What an optimal P, Q and G certificate looks like

Example 1: gallane, in def2-SVP

Gallane (GaH₃, SMILES [GaH3]). Its nuclei are fixed at these points, in Å:
Ga 0 0 0
H2 0 0 −1.567
H3 −1.357 0 0.783
H4 1.357 0 0.783
We keep 6 electrons in 33 localized RHF/def2-SVP orbitals, and freeze 28 core electrons. Filled in Hartree–Fock: 1 = σ(Ga–H2), 2 = σ(Ga–H3), 3 = σ(Ga–H4). Empty: 4 = py(Ga), 5 = σ*(Ga–H2), 6 = σ*(Ga–H3), 7 = σ*(Ga–H4). Outer (empty, and beyond the valence shells): 8–21 = s, px, py, pz, dxy, dyz, dz², dxz, dx²−y², dxy′, dyz′, dz²′, dxz′, dx²−y²′ on Ga; 22–25 = s, px, py, pz on H2; 26–29 = s, px, py, pz on H3; 30–33 = s, px, py, pz on H4.

H is the Hamiltonian in these orbitals, defined by its integrals rounded to doubles, and E₀ is its lowest singlet energy, in this finite basis and not the continuum. Energies are in millihartree, measured from the Hartree–Fock energy, rounded to −1924.71385 hartree. Hartree–Fock means the solution that our iterations reach, which need not be the lowest. Bounds are proved, rounding errors included, and other numbers are only computed. The bounds are rounded outwards, and the windows between them come from the printed numbers. A solve can stop short of its optimum, usually by under 0.1 millihartree, so two solves of the same program can differ slightly.

A lower bound L comes from a semidefinite program that writes H − L as a sum of squares, plus terms that vanish at this electron number and spin. The P, Q and G conditions supply the squares O†O in which O is a sum of terms a_p a_q (P), of terms a†_p a†_q (Q), or of terms a†_p a_q and a constant (G).

An upper bound comes from a trial state, for which we try two or more choices of orbitals and starting point, suggested by a rough solve of a larger program that also has squares of cubic operators, and keep the most promising. Apart from the bound, we compute the state's second-order perturbation correction, from a random sample of its terms if there are too many to sum.

A selected-CI trial state of about 500,000 determinants in natural orbitals gives E₀ ≤ −100.09, and second-order perturbation theory would lower its energy by 0.02. P, Q and G give E₀ ≥ −108.55, so the window between the bounds is 8.46 wide.

Each condition splits into blocks by the spin of O. Singlet P has the terms b(p,q) = (a_p↑ a_q↓ + a_q↑ a_p↓)/√2 and b(p,p) = a_p↑ a_p↓, and singlet Q has their adjoints. Singlet G has e(p,q) = (a†_p↑ a_q↑ + a†_p↓ a_q↓)/√2. For a triplet block we show one spin component, which carries the weight of all three. Every term of G has its Hartree–Fock mean subtracted. A block's weight is the sum of its squared coefficients, its rank counts its orthogonal squares that weigh over 1 millihartree, and its slack is the mean of its squares in the trial state. The slacks add up to the window, apart from rounding. A spin multiplet of squares counts once in the rank, and in full in the weight.
block | rank | weight | slack
singlet P | 467 | 84000 | 1.46
triplet P | 410 | 130000 | 1.31
singlet Q | 3 | 470 | 0.74
triplet Q | 0 | under 1 | 0.00
singlet G | 153 | 40000 | 3.40
triplet G | 137 | 29000 | 1.52

Let Z be a block's Gram matrix, so that its squares sum to Σ Z_AB A†B over its terms A and B. A term's weight is Z_AA. Completing the square on A splits off Z_AA O†O, with O = Σ_B (Z_AB/Z_AA) B. The bound is tight only if O nearly annihilates the ground state. If Hartree–Fock dominates that state, O is built mostly of terms that annihilate Hartree–Fock, and uses the other terms X to cancel what correlation leaves. If X is nearly orthogonal to the rest of those, its best coefficient is about −Σ_B c_B ⟨X†B⟩/⟨X†X⟩, where the c_B are the coefficients of the terms that annihilate Hartree–Fock. Below, means are in the trial state, in thousandths.

Singlet P. Here are some of its heaviest terms.
term | orbitals | weight
b(28,28) | outer py(H3) | 700
b(32,32) | outer py(H4) | 700
b(23,23) | outer px(H2) | 650
b(25,25) | outer pz(H2) | 640
b(33,33) | outer pz(H4) | 630
b(29,29) | outer pz(H3) | 630
b(31,31) | outer px(H4) | 630
b(27,27) | outer px(H3) | 630

Complete the square on b(28,28). The largest term of O that doesn't annihilate Hartree–Fock is X = b(2,2), for σ(Ga–H3), with ⟨X†X⟩ = 974. The largest that do are these.
term B | orbitals | coefficient | ⟨B†B⟩ | ⟨X†B⟩
b(28,28) | outer py(H3) | 1.00 | 0.61 | −24
b(26,2) | outer s(H3) and σ(Ga–H3) | −0.21 | 0.40 | −10
b(26,6) | outer s(H3) and σ*(Ga–H3) | 0.21 | 0.36 | −18
b(29,29) | outer pz(H3) | 0.20 | 0.56 | −23
b(6,2) | σ*(Ga–H3) and σ(Ga–H3) | −0.19 | 2.6 | 8
b(27,27) | outer px(H3) | 0.18 | 0.50 | −22
b(6,6) | σ*(Ga–H3) | 0.15 | 8.4 | −86
These suggest −(−1.00·24 + 0.21·10 − 0.21·18 − 0.20·23 − 0.19·8 − 0.18·22 − 0.15·86)/974 = 0.050 for the coefficient of X, and the certificate has 0.058.
With only the terms that annihilate Hartree–Fock, ⟨O†O⟩ would be 3.2. With all its terms it is 0.01.

Complete the square on b(32,32). The largest term of O that doesn't annihilate Hartree–Fock is X = b(3,3), for σ(Ga–H4), with ⟨X†X⟩ = 974. The largest that do are these.
term B | orbitals | coefficient | ⟨B†B⟩ | ⟨X†B⟩
b(32,32) | outer py(H4) | 1.00 | 0.61 | −24
b(30,3) | outer s(H4) and σ(Ga–H4) | −0.21 | 0.40 | −10
b(30,7) | outer s(H4) and σ*(Ga–H4) | 0.21 | 0.36 | −18
b(33,33) | outer pz(H4) | 0.20 | 0.56 | −23
b(7,3) | σ*(Ga–H4) and σ(Ga–H4) | −0.20 | 2.6 | 8
b(31,31) | outer px(H4) | 0.18 | 0.50 | −22
b(7,7) | σ*(Ga–H4) | 0.16 | 8.4 | −86
b(30,30) | outer s(H4) | 0.11 | 0.64 | −24
These suggest −(−1.00·24 + 0.21·10 − 0.21·18 − 0.20·23 − 0.20·8 − 0.18·22 − 0.16·86 − 0.11·24)/974 = 0.054 for the coefficient of X, and the certificate has 0.059.
With only the terms that annihilate Hartree–Fock, ⟨O†O⟩ would be 3.2. With all its terms it is 0.01.

Triplet P. Here are some of its heaviest terms.
term | orbitals | weight
a25↑ a1↑ | outer pz(H2) and σ(Ga–H2) | 2700
a31↑ a3↑ | outer px(H4) and σ(Ga–H4) | 2600
a29↑ a2↑ | outer pz(H3) and σ(Ga–H3) | 2500
a23↑ a1↑ | outer px(H2) and σ(Ga–H2) | 2400
a24↑ a1↑ | outer py(H2) and σ(Ga–H2) | 2400
a24↑ a23↑ | outer py(H2) and outer px(H2) | 1200
a33↑ a32↑ | outer pz(H4) and outer py(H4) | 1100
a28↑ a27↑ | outer py(H3) and outer px(H3) | 1100

Complete the square on a25↑ a1↑. Its largest terms are these.
term B | orbitals | coefficient | ⟨B†B⟩
a25↑ a1↑ | outer pz(H2) and σ(Ga–H2) | 1.00 | 0.031
a25↑ a5↑ | outer pz(H2) and σ*(Ga–H2) | −0.17 | 0.019
a25↑ a22↑ | outer pz(H2) and outer s(H2) | −0.11 | under 0.001
a14↑ a1↑ | outer dz²(Ga) and σ(Ga–H2) | −0.10 | 0.45
a19↑ a1↑ | outer dz²′(Ga) and σ(Ga–H2) | −0.07 | 0.29
With only the terms that annihilate Hartree–Fock, ⟨O†O⟩ would be 0.00. With all its terms it is 0.00.

Complete the square on a33↑ a32↑. Its largest terms are these.
term B | orbitals | coefficient | ⟨B†B⟩
a33↑ a32↑ | outer pz(H4) and outer py(H4) | 1.00 | under 0.001
a32↑ a7↑ | outer py(H4) and σ*(Ga–H4) | 0.06 | 0.0016
a32↑ a3↑ | outer py(H4) and σ(Ga–H4) | −0.04 | 0.017
a32↑ a31↑ | outer py(H4) and outer px(H4) | 0.04 | under 0.001
a33↑ a12↑ | outer pz(H4) and outer dxy(Ga) | −0.04 | under 0.001
With only the terms that annihilate Hartree–Fock, ⟨O†O⟩ would be 0.00. With all its terms it is 0.00.

Singlet Q. Here are some of its heaviest terms.
term | orbitals | weight
b(3,3)† | σ(Ga–H4) | 150

Complete the square on b(3,3)†. The largest term of O that doesn't annihilate Hartree–Fock is X = b(7,7)†, for σ*(Ga–H4), with ⟨X†X⟩ = 986. The largest that do are these.
term B | orbitals | coefficient | ⟨B†B⟩ | ⟨X†B⟩
b(3,3)† | σ(Ga–H4) | 1.00 | 17.3 | −86
b(7,3)† | σ*(Ga–H4) and σ(Ga–H4) | −0.10 | 13.0 | −7
b(2,2)† | σ(Ga–H3) | 0.06 | 17.3 | −12
b(1,1)† | σ(Ga–H2) | 0.06 | 17.3 | −12
b(7,1)† | σ*(Ga–H4) and σ(Ga–H2) | 0.05 | 20.8 | −5
These suggest −(−1.00·86 + 0.10·7 − 0.06·12 − 0.06·12 − 0.05·5)/986 = 0.088 for the coefficient of X, and the certificate has 0.098.
With only the terms that annihilate Hartree–Fock, ⟨O†O⟩ would be 18.3. With all its terms it is 1.7.

Singlet G. Here are some of its heaviest terms.
term | orbitals | weight
e(1,25) | outer pz(H2) → σ(Ga–H2) | 1200
e(3,31) | outer px(H4) → σ(Ga–H4) | 1200
e(2,29) | outer pz(H3) → σ(Ga–H3) | 1100
e(1,23) | outer px(H2) → σ(Ga–H2) | 1100
e(1,24) | outer py(H2) → σ(Ga–H2) | 1100
e(2,28) | outer py(H3) → σ(Ga–H3) | 1100
e(1,14) | outer dz²(Ga) → σ(Ga–H2) | 470
e(1,13) | outer dyz(Ga) → σ(Ga–H2) | 440

Complete the square on e(1,25). The largest term of O that doesn't annihilate Hartree–Fock is X = e(25,1), for σ(Ga–H2) → outer pz(H2), with ⟨X†X⟩ = 978. The largest that do are these.
term B | orbitals | coefficient | ⟨B†B⟩ | ⟨X†B⟩
e(1,25) | outer pz(H2) → σ(Ga–H2) | 1.00 | 1.1 | −21
e(22,25) | outer pz(H2) → outer s(H2) | −0.17 | 1.2 | 0
e(5,25) | outer pz(H2) → σ*(Ga–H2) | −0.15 | 1.0 | 0
e(25,22) | outer s(H2) → outer pz(H2) | 0.11 | 1.7 | −7
e(1,22) | outer s(H2) → σ(Ga–H2) | −0.10 | 1.6 | 14
These suggest −(−1.00·21 − 0.11·7 − 0.10·14)/978 = 0.024 for the coefficient of X, and the certificate has 0.023.
With only the terms that annihilate Hartree–Fock, ⟨O†O⟩ would be 1.2. With all its terms it is 0.02.

Complete the square on e(2,28). The largest term of O that doesn't annihilate Hartree–Fock is X = e(28,2), for σ(Ga–H3) → outer py(H3), with ⟨X†X⟩ = 978. The largest that do are these.
term B | orbitals | coefficient | ⟨B†B⟩ | ⟨X†B⟩
e(2,28) | outer py(H3) → σ(Ga–H3) | 1.00 | 1.0 | −24
e(6,28) | outer py(H3) → σ*(Ga–H3) | −0.30 | 1.0 | 0
e(26,28) | outer py(H3) → outer s(H3) | −0.14 | 1.0 | 0
e(28,26) | outer s(H3) → outer py(H3) | 0.12 | 1.5 | −7
e(28,20) | outer dxz′(Ga) → outer py(H3) | −0.07 | 0.55 | 3
e(6,12) | outer dxy(Ga) → σ*(Ga–H3) | −0.06 | 1.0 | 0
e(20,28) | outer py(H3) → outer dxz′(Ga) | 0.06 | 1.0 | 0
e(28,27) | outer px(H3) → outer py(H3) | 0.06 | 1.0 | −2
These suggest −(−1.00·24 − 0.12·7 − 0.07·3 − 0.06·2)/978 = 0.026 for the coefficient of X, and the certificate has 0.028.
With only the terms that annihilate Hartree–Fock, ⟨O†O⟩ would be 1.2. With all its terms it is 0.01.

Triplet G. Here are some of its heaviest terms.
term | orbitals | weight
a†1↓ a25↑ | outer pz(H2) → σ(Ga–H2) | 1200
a†3↓ a31↑ | outer px(H4) → σ(Ga–H4) | 1100
a†2↓ a29↑ | outer pz(H3) → σ(Ga–H3) | 900
a†3↓ a33↑ | outer pz(H4) → σ(Ga–H4) | 890
a†2↓ a28↑ | outer py(H3) → σ(Ga–H3) | 830
a†1↓ a23↑ | outer px(H2) → σ(Ga–H2) | 810
a†1↓ a14↑ | outer dz²(Ga) → σ(Ga–H2) | 540
a†1↓ a19↑ | outer dz²′(Ga) → σ(Ga–H2) | 420

Complete the square on a†1↓ a25↑. The largest term of O that doesn't annihilate Hartree–Fock is X = a†25↓ a1↑, for σ(Ga–H2) → outer pz(H2), with ⟨X†X⟩ = 978. The largest that do are these.
term B | orbitals | coefficient | ⟨B†B⟩ | ⟨X†B⟩
a†1↓ a25↑ | outer pz(H2) → σ(Ga–H2) | 1.00 | 0.94 | 21
a†1↓ a14↑ | outer dz²(Ga) → σ(Ga–H2) | −0.15 | 0.30 | 7
a†1↓ a11↑ | outer pz(Ga) → σ(Ga–H2) | −0.10 | 0.69 | 11
a†5↓ a14↑ | outer dz²(Ga) → σ*(Ga–H2) | 0.07 | 0.73 | 0
a†1↓ a22↑ | outer s(H2) → σ(Ga–H2) | 0.06 | 1.3 | −14
These suggest −(1.00·21 − 0.15·7 − 0.10·11 − 0.06·14)/978 = −0.018 for the coefficient of X, and the certificate has −0.019.
With only the terms that annihilate Hartree–Fock, ⟨O†O⟩ would be 0.57. With all its terms it is 0.01.

Complete the square on a†1↓ a23↑. The largest term of O that doesn't annihilate Hartree–Fock is X = a†23↓ a1↑, for σ(Ga–H2) → outer px(H2), with ⟨X†X⟩ = 978. The largest that do are these.
term B | orbitals | coefficient | ⟨B†B⟩ | ⟨X†B⟩
a†1↓ a23↑ | outer px(H2) → σ(Ga–H2) | 1.00 | 0.91 | 24
a†5↓ a23↑ | outer px(H2) → σ*(Ga–H2) | 0.12 | 0.96 | 0
a†2↓ a23↑ | outer px(H2) → σ(Ga–H3) | −0.07 | 0.031 | −2
a†3↓ a23↑ | outer px(H2) → σ(Ga–H4) | −0.07 | 0.031 | −2
a†23↓ a22↑ | outer s(H2) → outer px(H2) | 0.05 | 1.5 | −7
a†1↓ a15↑ | outer dxz(Ga) → σ(Ga–H2) | 0.04 | 0.31 | −8
These suggest −(1.00·24 + 0.07·2 + 0.07·2 − 0.05·7 − 0.04·8)/978 = −0.024 for the coefficient of X, and the certificate has −0.024.
With only the terms that annihilate Hartree–Fock, ⟨O†O⟩ would be 0.85. With all its terms it is 0.03.

Example 2: gallane with the three bonds at Ga each 16° out of plane, in 6-31G*

The definitions and methods carry over from above, with every symbol now referring to this example.

Gallane (GaH₃, SMILES [GaH3]), with the three bonds at Ga each 16° out of plane. Its nuclei are fixed at these points, in Å:
Ga 0 −0.038 0
H2 −0.753 0.394 −1.304
H3 −0.753 0.394 1.304
H4 1.506 0.394 0
We keep 6 electrons in 24 localized RHF/6-31G* orbitals, and freeze 28 core electrons. Filled in Hartree–Fock: 1 = σ(Ga–H2), 2 = σ(Ga–H3), 3 = σ(Ga–H4). Empty: 4 = py(Ga), 5 = σ*(Ga–H2), 6 = σ*(Ga–H3), 7 = σ*(Ga–H4). Outer (empty, and beyond the valence shells): 8–21 = s, px, py, pz, dxy, dyz, dz², dxz, dx²−y², dxy′, dyz′, dz²′, dxz′, dx²−y²′ on Ga; 22 = s on H2; 23 = s on H3; 24 = s on H4.

Energies are in millihartree, measured from the Hartree–Fock energy, rounded to −1924.65022 hartree.

A selected-CI trial state of about 400,000 determinants in natural orbitals gives E₀ ≤ −78.08, and second-order perturbation theory would lower its energy by less than 0.01. P, Q and G give E₀ ≥ −88.84, so the window between the bounds is 10.76 wide.

block | rank | weight | slack
singlet P | 239 | 51000 | 2.04
triplet P | 192 | 64000 | 1.74
singlet Q | 3 | 550 | 0.84
triplet Q | 0 | under 1 | 0.00
singlet G | 133 | 27000 | 4.28
triplet G | 112 | 20000 | 1.86

Singlet P. Here are some of its heaviest terms.
term | orbitals | weight
b(13,13) | outer dyz(Ga) | 520
b(20,20) | outer dxz′(Ga) | 520
b(12,12) | outer dxy(Ga) | 520
b(16,16) | outer dx²−y²(Ga) | 490
b(18,13) | outer dyz′(Ga) and outer dyz(Ga) | 480
b(19,19) | outer dz²′(Ga) | 470
b(13,12) | outer dyz(Ga) and outer dxy(Ga) | 470
b(20,15) | outer dxz′(Ga) and outer dxz(Ga) | 460

Complete the square on b(13,13). The largest term of O that doesn't annihilate Hartree–Fock is X = b(1,1), for σ(Ga–H2), with ⟨X†X⟩ = 974. The largest that do are these.
term B | orbitals | coefficient | ⟨B†B⟩ | ⟨X†B⟩
b(13,13) | outer dyz(Ga) | 1.00 | 0.15 | −7
b(18,13) | outer dyz′(Ga) and outer dyz(Ga) | −0.57 | 0.19 | −9
b(18,18) | outer dyz′(Ga) | 0.19 | 0.099 | −6
b(14,14) | outer dz²(Ga) | 0.14 | 0.15 | −8
b(12,12) | outer dxy(Ga) | 0.11 | 0.15 | −4
These suggest −(−1.00·7 + 0.57·9 − 0.19·6 − 0.14·8 − 0.11·4)/974 = 0.005 for the coefficient of X, and the certificate has 0.016.
With only the terms that annihilate Hartree–Fock, ⟨O†O⟩ would be 0.44. With all its terms it is 0.06.

Complete the square on b(20,20). The largest term of O that doesn't annihilate Hartree–Fock is X = b(3,3), for σ(Ga–H4), with ⟨X†X⟩ = 974. The largest that do are these.
term B | orbitals | coefficient | ⟨B†B⟩ | ⟨X†B⟩
b(20,20) | outer dxz′(Ga) | 1.00 | 0.081 | −6
b(20,15) | outer dxz′(Ga) and outer dxz(Ga) | −0.41 | 0.18 | −8
b(19,19) | outer dz²′(Ga) | 0.22 | 0.074 | −2
b(15,15) | outer dxz(Ga) | 0.17 | 0.18 | −7
b(21,21) | outer dx²−y²′(Ga) | 0.16 | 0.043 | −5
b(18,18) | outer dyz′(Ga) | 0.15 | 0.099 | −2
These suggest −(−1.00·6 + 0.41·8 − 0.22·2 − 0.17·7 − 0.16·5 − 0.15·2)/974 = 0.006 for the coefficient of X, and the certificate has 0.020.
With only the terms that annihilate Hartree–Fock, ⟨O†O⟩ would be 0.50. With all its terms it is 0.07.

Triplet P. Here are some of its heaviest terms.
term | orbitals | weight
a23↑ a2↑ | outer s(H3) and σ(Ga–H3) | 1400
a12↑ a3↑ | outer dxy(Ga) and σ(Ga–H4) | 770
a16↑ a12↑ | outer dx²−y²(Ga) and outer dxy(Ga) | 760
a16↑ a3↑ | outer dx²−y²(Ga) and σ(Ga–H4) | 740
a17↑ a3↑ | outer dxy′(Ga) and σ(Ga–H4) | 730
a21↑ a3↑ | outer dx²−y²′(Ga) and σ(Ga–H4) | 710
a15↑ a2↑ | outer dxz(Ga) and σ(Ga–H3) | 700
a15↑ a1↑ | outer dxz(Ga) and σ(Ga–H2) | 690

Complete the square on a23↑ a2↑. Its largest terms are these.
term B | orbitals | coefficient | ⟨B†B⟩
a23↑ a2↑ | outer s(H3) and σ(Ga–H3) | 1.00 | 0.084
a6↑ a2↑ | σ*(Ga–H3) and σ(Ga–H3) | 0.29 | 1.8
a23↑ a6↑ | outer s(H3) and σ*(Ga–H3) | −0.20 | 0.014
a23↑ a1↑ | outer s(H3) and σ(Ga–H2) | −0.11 | 1.2
a23↑ a3↑ | outer s(H3) and σ(Ga–H4) | −0.11 | 1.2
With only the terms that annihilate Hartree–Fock, ⟨O†O⟩ would be 0.01. With all its terms it is 0.02.

Complete the square on a16↑ a3↑. Its largest terms are these.
term B | orbitals | coefficient | ⟨B†B⟩
a16↑ a3↑ | outer dx²−y²(Ga) and σ(Ga–H4) | 1.00 | 0.25
a21↑ a3↑ | outer dx²−y²′(Ga) and σ(Ga–H4) | −0.40 | 0.18
a9↑ a3↑ | outer px(Ga) and σ(Ga–H4) | −0.28 | 0.55
a7↑ a3↑ | σ*(Ga–H4) and σ(Ga–H4) | 0.24 | 1.8
a14↑ a3↑ | outer dz²(Ga) and σ(Ga–H4) | −0.23 | 0.74
a21↑ a2↑ | outer dx²−y²′(Ga) and σ(Ga–H3) | −0.12 | 0.33
a21↑ a1↑ | outer dx²−y²′(Ga) and σ(Ga–H2) | −0.12 | 0.33
With only the terms that annihilate Hartree–Fock, ⟨O†O⟩ would be 0.03. With all its terms it is 0.03.

Singlet Q. Here are some of its heaviest terms.
term | orbitals | weight
b(3,3)† | σ(Ga–H4) | 170

Complete the square on b(3,3)†. The largest term of O that doesn't annihilate Hartree–Fock is X = b(7,7)†, for σ*(Ga–H4), with ⟨X†X⟩ = 984. The largest that do are these.
term B | orbitals | coefficient | ⟨B†B⟩ | ⟨X†B⟩
b(3,3)† | σ(Ga–H4) | 1.00 | 16.3 | −95
b(7,3)† | σ*(Ga–H4) and σ(Ga–H4) | −0.15 | 10.6 | −17
b(2,2)† | σ(Ga–H3) | 0.06 | 16.3 | −11
b(1,1)† | σ(Ga–H2) | 0.06 | 16.3 | −11
b(4,3)† | py(Ga) and σ(Ga–H4) | 0.05 | 19.3 | 1
These suggest −(−1.00·95 + 0.15·17 − 0.06·11 − 0.06·11 + 0.05·1)/984 = 0.095 for the coefficient of X, and the certificate has 0.104.
With only the terms that annihilate Hartree–Fock, ⟨O†O⟩ would be 16.6. With all its terms it is 1.6.

Singlet G. Here are some of its heaviest terms.
term | orbitals | weight
e(2,23) | outer s(H3) → σ(Ga–H3) | 580
e(3,12) | outer dxy(Ga) → σ(Ga–H4) | 450
e(3,17) | outer dxy′(Ga) → σ(Ga–H4) | 440
e(2,13) | outer dyz(Ga) → σ(Ga–H3) | 400
e(3,20) | outer dxz′(Ga) → σ(Ga–H4) | 400
e(1,13) | outer dyz(Ga) → σ(Ga–H2) | 400
e(2,18) | outer dyz′(Ga) → σ(Ga–H3) | 380
e(2,19) | outer dz²′(Ga) → σ(Ga–H3) | 380

Complete the square on e(2,23). The largest term of O that doesn't annihilate Hartree–Fock is X = e(23,2), for σ(Ga–H3) → outer s(H3), with ⟨X†X⟩ = 979. The largest that do are these.
term B | orbitals | coefficient | ⟨B†B⟩ | ⟨X†B⟩
e(2,23) | outer s(H3) → σ(Ga–H3) | 1.00 | 1.4 | −26
e(2,6) | σ*(Ga–H3) → σ(Ga–H3) | 0.23 | 11.8 | −8
e(6,23) | outer s(H3) → σ*(Ga–H3) | −0.22 | 1.4 | 0
e(2,15) | outer dxz(Ga) → σ(Ga–H3) | 0.12 | 0.71 | −5
e(2,14) | outer dz²(Ga) → σ(Ga–H3) | −0.11 | 0.67 | 4
e(1,23) | outer s(H3) → σ(Ga–H2) | −0.09 | 0.12 | 2
These suggest −(−1.00·26 − 0.23·8 − 0.12·5 − 0.11·4 − 0.09·2)/979 = 0.030 for the coefficient of X, and the certificate has 0.032.
With only the terms that annihilate Hartree–Fock, ⟨O†O⟩ would be 2.4. With all its terms it is 0.05.

Complete the square on e(3,12). The largest term of O that doesn't annihilate Hartree–Fock is X = e(4,3), for σ(Ga–H4) → py(Ga), with ⟨X†X⟩ = 975. The largest that do are these.
term B | orbitals | coefficient | ⟨B†B⟩ | ⟨X†B⟩
e(3,12) | outer dxy(Ga) → σ(Ga–H4) | 1.00 | 0.88 | −12
e(3,17) | outer dxy′(Ga) → σ(Ga–H4) | −0.37 | 0.69 | −11
e(3,10) | outer py(Ga) → σ(Ga–H4) | −0.30 | 0.27 | 6
e(1,13) | outer dyz(Ga) → σ(Ga–H2) | −0.26 | 0.69 | 10
e(2,13) | outer dyz(Ga) → σ(Ga–H3) | 0.25 | 0.69 | −10
e(3,4) | py(Ga) → σ(Ga–H4) | 0.16 | 2.6 | −24
e(1,10) | outer py(Ga) → σ(Ga–H2) | −0.13 | 0.27 | 5
These suggest −(−1.00·12 + 0.37·11 − 0.30·6 − 0.26·10 − 0.25·10 − 0.16·24 − 0.13·5)/975 = 0.020 for the coefficient of X, and the certificate has 0.021.
With only the terms that annihilate Hartree–Fock, ⟨O†O⟩ would be 2.2. With all its terms it is 0.11.

Triplet G. Here are some of its heaviest terms.
term | orbitals | weight
a†2↓ a23↑ | outer s(H3) → σ(Ga–H3) | 670
a†1↓ a22↑ | outer s(H2) → σ(Ga–H2) | 670
a†3↓ a16↑ | outer dx²−y²(Ga) → σ(Ga–H4) | 470
a†3↓ a21↑ | outer dx²−y²′(Ga) → σ(Ga–H4) | 400
a†2↓ a15↑ | outer dxz(Ga) → σ(Ga–H3) | 350
a†1↓ a15↑ | outer dxz(Ga) → σ(Ga–H2) | 340
a†1↓ a14↑ | outer dz²(Ga) → σ(Ga–H2) | 310
a†2↓ a14↑ | outer dz²(Ga) → σ(Ga–H3) | 300

Complete the square on a†2↓ a23↑. The largest term of O that doesn't annihilate Hartree–Fock is X = a†6↓ a2↑, for σ(Ga–H3) → σ*(Ga–H3), with ⟨X†X⟩ = 977. The largest that do are these.
term B | orbitals | coefficient | ⟨B†B⟩ | ⟨X†B⟩
a†2↓ a23↑ | outer s(H3) → σ(Ga–H3) | 1.00 | 1.1 | 8
a†2↓ a6↑ | σ*(Ga–H3) → σ(Ga–H3) | 0.37 | 10.9 | 95
a†23↓ a23↑ | outer s(H3) | −0.16 | 0.61 | 0
a†2↓ a20↑ | outer dxz′(Ga) → σ(Ga–H3) | −0.12 | 0.20 | −5
a†6↓ a23↑ | outer s(H3) → σ*(Ga–H3) | −0.11 | 1.2 | −7
a†2↓ a19↑ | outer dz²′(Ga) → σ(Ga–H3) | 0.09 | 0.20 | 4
These suggest −(1.00·8 + 0.37·95 + 0.12·5 + 0.11·7 + 0.09·4)/977 = −0.046 for the coefficient of X, and the certificate has −0.046.
With only the terms that annihilate Hartree–Fock, ⟨O†O⟩ would be 3.1. With all its terms it is 0.04.

Complete the square on a†3↓ a21↑. The largest term of O that doesn't annihilate Hartree–Fock is X = a†7↓ a3↑, for σ(Ga–H4) → σ*(Ga–H4), with ⟨X†X⟩ = 977. The largest that do are these.
term B | orbitals | coefficient | ⟨B†B⟩ | ⟨X†B⟩
a†3↓ a21↑ | outer dx²−y²′(Ga) → σ(Ga–H4) | 1.00 | 0.17 | 5
a†3↓ a16↑ | outer dx²−y²(Ga) → σ(Ga–H4) | −0.46 | 0.29 | 6
a†3↓ a7↑ | σ*(Ga–H4) → σ(Ga–H4) | 0.25 | 10.9 | 95
a†2↓ a16↑ | outer dx²−y²(Ga) → σ(Ga–H3) | −0.22 | 0.16 | 3
a†1↓ a16↑ | outer dx²−y²(Ga) → σ(Ga–H2) | −0.21 | 0.16 | 3
a†3↓ a24↑ | outer s(H4) → σ(Ga–H4) | 0.21 | 1.1 | 8
a†3↓ a19↑ | outer dz²′(Ga) → σ(Ga–H4) | −0.16 | 0.14 | −4
a†1↓ a19↑ | outer dz²′(Ga) → σ(Ga–H2) | 0.13 | 0.20 | −1
These suggest −(1.00·5 − 0.46·6 + 0.25·95 − 0.22·3 − 0.21·3 + 0.21·8 + 0.16·4 − 0.13·1)/977 = −0.028 for the coefficient of X, and the certificate has −0.028.
With only the terms that annihilate Hartree–Fock, ⟨O†O⟩ would be 1.0. With all its terms it is 0.04.